Ground state of 6 logarithmic charges on the interval (0, 1) beside 2 fixed charges

6 classical unit charges move on the interval (0, 1), with the pair energy −ln|x − x′|. Each also has the energy U(x) = −(1/2) ln|x| − (3/2) ln|x − 1|, from a charge 1/2 fixed at 0 and a charge 3/2 fixed at 1. Find the lowest energy E₀, and how close small clusters come to it from below.

Bounds are rounded outwards (lower ones down, upper ones up). Gaps come from the printed bounds.

With the order fixed, every term is convex, so the energy lies above its tangent plane and a stationary point is that sector's minimum. Following Stieltjes, let y = Π(x − x_i). The force on x_i from the other mobile charges is y″/(2y′), and must equal U′ = −(1/2)/x − (3/2)/(x − 1). So (x² − x)y″ + (4x − 1)y′ vanishes at all 6 zeros of y, and is a multiple of y. The leading power fixes the factor as 54.

The operator acts as x ↦ 4x − 1, x² ↦ 10x² − 4x, x³ ↦ 18x³ − 9x², x⁴ ↦ 28x⁴ − 16x³, x⁵ ↦ 40x⁵ − 25x⁴, x⁶ ↦ 54x⁶ − 36x⁵. Matching powers from the top, each coefficient is the one before times −18/7, −25/26, −4/9, −9/44, −2/25, −1/54, so y is proportional to the shifted Jacobi polynomial 3003x⁶ − 7722x⁵ + 7425x⁴ − 3300x³ + 675x² − 54x + 1, with zeros at 0.026, 0.132, 0.302, 0.509, 0.716, 0.887.

The energy needs only symmetric functions. The discriminant Π(x_i − x_j)² is 2¹⁶·3·5⁵·7⁻⁶·11⁻⁷·13⁻⁹, while |y(0)| = 3⁻¹·7⁻¹·11⁻¹·13⁻¹ and |y(1)| = 2²·3⁻¹·11⁻¹·13⁻¹. So
E₀ = −11 ln 2 + 1.5 ln 3 − 2.5 ln 5 + 3.5 ln 7 + 5.5 ln 11 + 6.5 ln 13,
which lies between 26.670985 and 26.670986.

Cluster bounds, for comparison. Averaging over all subsets of m charges, E is 30/(m(m − 1)) times the mean energy of a subset in the weaker field tU, with t = (m − 1)/5. The same equation gives a subset's minimum. The last column is the gap per pair, relative to the unit coupling.
m | t | polynomial | best positions | minimum | factor | lower bound | gap
2 | 1/5 | 21x² − 18x + 1 | 0.06, 0.797 | 1.10612 | 15 | 16.591 | 67%
3 | 2/5 | 483x³ − 621x² + 189x − 7 | 0.043, 0.402, 0.841 | 4.35772 | 5 | 21.788 | 33%
4 | 3/5 | 3108x⁴ − 5328x³ + 2808x² − 468x + 13 | 0.034, 0.247, 0.57, 0.863 | 9.68157 | 5/2 | 24.203 | 16%
5 | 4/5 | 112217x⁵ − 240465x⁴ + 179170x³ − 54530x² + 5985x − 133 | 0.029, 0.173, 0.403, 0.66, 0.877 | 17.11168 | 3/2 | 25.667 | 6.7%